Three proposed lower bounds for one electron and charges 3/4 and 3/4 at R = 5.6

In atomic units and in the continuum, h = −∇²/2 − 3/(4r₁) − 3/(4r₂), with the centres fixed 5.6 apart. E is its lowest level.
Test these claims.
(a) By Teller's theorem the total energy, with the repulsion (9/16)/5.6, is at least that of the separated parts, so E ≥ −9/32 − (9/16)/5.6.
(b) The 1s orbital of the first centre is that atom's exact ground state, so perturbing it to first order gives E ≥ −9/32 − (3/4)·(1 − 5.2·e^(−8.4))/5.6.
(c) The first atom has at least −9/32, and by Newton's theorem its cloud feels at most (3/4)/5.6 from the other centre, so E ≥ −9/32 − (3/4)/5.6.

Final and intermediate bounds are rounded outwards (lower ones down, upper ones up) unless marked otherwise, with their coefficients and those of P rounded in the safe direction. The gap comes from the printed bounds.

1. A bound that holds. Put ξ = (r₁ + r₂)/5.6, η = (r₂ − r₁)/5.6, x = η² and ψ = (ξ + c)^σ·e^(−pξ)P(x), with σ = 8.4/(2p) − 1. Then hψ/ψ + 2p²/5.6² = (GP/P − f)/(2r₁r₂), where y = 1/(ξ + c),
f = σ[2pc + σ + 1 − 2(p(c² − 1) + cσ)y + (σ − 1)(c² − 1)y²] and GP = (1 − x)(p²P − 2P′ − 4xP″) + 4xP′.
By Barta's inequality, P > 0 and GP ≥ P·max f prove that h is at least −2p²/R², with R the distance between the centres. P comes from the power series, and a polynomial is nonnegative on [0, 1] if its coefficients' running sums are.
At p = 2.63, σ = 8.4/5.26 − 1 ≈ 0.59696, and c = 0.9 gives f ≤ 3.780 − 0.044y + 0.046y² ≤ 3.78 for 0 < y ≤ 1/1.9.
P = 1 + 1.56x + 0.61x² + 0.11x³ has GP − 3.78P = 0.0169 + 0.016664x + 0.023145x² + 0.74575x³ − 0.760859x⁴, with running sums 0.0169, 0.033564, 0.056709, 0.802459, 0.0416.
So E ≥ −2·2.63²/5.6² ≥ −0.4412.

2. A trial state. Take e^(−2.4ξ)Y with Y = 1 + 1.5η² + 0.7η⁴. The volume element is (ξ² − η²)dξ dη. So for charges Z₁ and Z₂ and a decay rate w in ξ, ⟨h⟩ = 2⟨w²(ξ² − 1) + (1 − η²)Y′²/Y² − R(Z₁ + Z₂)ξ − R(Z₁ − Z₂)η⟩/(R²⟨ξ² − η²⟩), with separate averages over ξ and η. The weight e^(−4.8ξ) on ξ > 1 gives ⟨ξ⟩ = 29/24 and ⟨ξ²⟩ = 433/288. Also
Y² = 1 + 3η² + 3.65η⁴ + 2.1η⁶ + 0.49η⁸ and (1 − η²)Y′² = 9η² + 7.8η⁴ − 8.96η⁶ − 7.84η⁸.
The weight Y² has mean 694/225 on |η| < 1, and gives ⟨η²⟩ = 15009/26719 and ⟨(1 − η²)Y′²/Y²⟩ = 271/347. So
⟨h⟩ ≈ 2(2.4²·0.5035 + 0.78098 − 8.4·1.2083)/(5.6²(1.5035 − 0.56174)), and ⟨h⟩ ≤ −0.4380.

3. The claims.
(a) comes to −0.3817 (rounded down), and is false: the trial state lies at least 0.0563 below it. Teller's theorem is about the Thomas–Fermi functional, not the Schrödinger equation.
(b) comes to −0.4151 (rounded down), and is false: the trial state lies at least 0.0229 below it. E is concave in the second charge, so its tangent is an upper bound.
(c) comes to −0.4152 (rounded down), and is false: the trial state lies at least 0.0228 below it. Newton's theorem needs a spherical cloud, and the electron can move towards the other centre.

Result: −0.4412 ≤ E ≤ −0.438. The gap is 0.73% of the trial state's total binding, 0.438.